Zero-point isotope shift between ³⁵Cl¹⁹F and ³⁷Cl¹⁹F

The ¹Σ⁺ state of ³⁵Cl¹⁹F, not rotating, is modelled in cm⁻¹ on the whole line by

H = −5.47757 d²/dx² + V, V = 27420y² + 900y³ + 100y⁴ − 1600y⁵, y = 1 − e⁻ˣ < 1.

Here x = 2(r − 1.638) for a bond length r in Å, and the reduced mass 12.3103 u gives the kinetic coefficient K = 5.47757. V was fitted to CCSD(T)/def2-TZVPP energies from 1.44 to 1.98 Å (rms error 2 cm⁻¹ about its unrounded minimum) and made to keep a single well outside that range; the rounded numbers define H.

For ³⁷Cl¹⁹F (reduced mass 12.5489 u) V is the same and K = 5.37342. With E(K) the lowest eigenvalue, bound Δ = E(5.47757) − E(5.37342), and the rms spread of r in ³⁵Cl¹⁹F. All claims are about this model, not about experiment.

Bounds, including derived ones and any figure marked "at least", are rounded outwards (lower ones down, upper ones up). Percentages of Δ come from the printed bounds, and ⟨V⟩ is the printed upper bound less the kinetic energy.

Sturm's theorem gives V ≥ 26820y², a Morse curve, so at each K used below

E(K) ≥ √(26820K) − K/4.

This is 381.91 for ³⁵Cl¹⁹F and 378.28 for ³⁷Cl¹⁹F. The state exp(−px − be⁻ˣ) has kinetic energy Kp/2. For ³⁵Cl¹⁹F, p = 70.32 and b = 70.8 give 192.59136 and ⟨V⟩ ≈ 193.64910, so E ≤ 386.24046, with energy variance 1.556. For ³⁷Cl¹⁹F, p = 70.92 and b = 71.4 give 190.54147 and ⟨V⟩ ≈ 192.02173, so E ≤ 382.56320, with energy variance 1.316. From V ≥ 26800y², the next levels are at least 1137.1 and 1126.3. Temple's inequality subtracts 1.556/750.86 and 1.316/743.74, leaving the lower bounds 386.23838 and 382.56142.

Subtracting gives −0.7 ≤ Δ ≤ 8.0 with the Morse bound, which does not even fix the sign. But H is linear in K, so E(K) is concave, and the slope Δ/0.10415 lies between those of chords reaching a distance h further out on either side, to fictitious masses. Errors in E are then multiplied by 0.10415/h, while curvature costs more as h grows. With h = 0.8, the Morse formula gives E(6.27757) ≥ 408.75 and E(4.57342) ≥ 349.08, so

(408.75 − 386.24046)/0.8 ≤ Δ/0.10415 ≤ (382.5632 − 349.08)/0.8, or 2.9 ≤ Δ ≤ 4.4.

The table repeats this with three grades of bound on E, each also calculated at the fictitious masses. The last multiplies the trial state by a sextic in y (6 ms per mass), which gives [386.2397719, 386.2397720] and [382.5625514, 382.5625515] for the two real ones.

Δ from | Morse | Temple | Temple, 7 functions
subtraction | [−0.7, 8.0] | [3.6751, 3.6791] | [3.6772204, 3.6772206]
h = 3 | [3.0, 4.6] | [3.2, 4.5] | [3.2, 4.5]
h = 0.8 | [2.9, 4.4] | [3.53, 3.85] | [3.53, 3.85]
h = 0.2 | [1.3, 6.0] | [3.62, 3.74] | [3.62, 3.74]
h = 0.05 | [−6, 13] | [3.647, 3.708] | [3.651, 3.704]
h = 0.01 | [−42, 49] | [3.638, 3.716] | [3.657, 3.697]

With the Morse bound, chords at h = 0.8 narrow the width from 237% of Δ to 41%. With Temple's, subtraction (0.11% of Δ) beats the best chords (1.7%, at h = 0.05). With 7 functions, subtraction (5.4×10⁻⁶% of Δ) beats the best chords (1.1%, at h = 0.01). The table's best ends give 3.6772204 ≤ Δ ≤ 3.6772206 cm⁻¹. The harmonic rule √27420·(√5.47757 − √5.37342) = 3.70210 is too high by at least 0.024; less the Morse term 0.10415/4 it is 3.67606, too low by at least 0.0011.

The slope dE/dK is ⟨−d²/dx²⟩. Chords to K = 5.47757 ± 0.005, with 11 functions, put it between 35.1291 and 35.1453, so Heisenberg's inequality gives Var x ≥ 1/(4·35.1453). In the other direction, the sum rule Σₙ(Eₙ − E₀)|x₀ₙ|² = 5.47757 gives Var x ≤ 5.47757/(E₁ − E₀). From V ≥ 26800y², E₂ ≥ 1881, and Lehmann's method with 10 functions proves E₁ − E₀ ≥ 764.694. Dividing by the scale 2 Å⁻¹, the rms spread of r in ³⁵Cl¹⁹F lies in [4.217, 4.232] pm. A grid solution has 4.225 pm, with 0.68% of the sum rule beyond n = 1 (both uncertified). The harmonic value 4.2032 pm is too low by at least 0.013 pm.

Gaps and ratios use the printed bounds unless stated. Intermediate decimals and uncertified values are each rounded from full precision.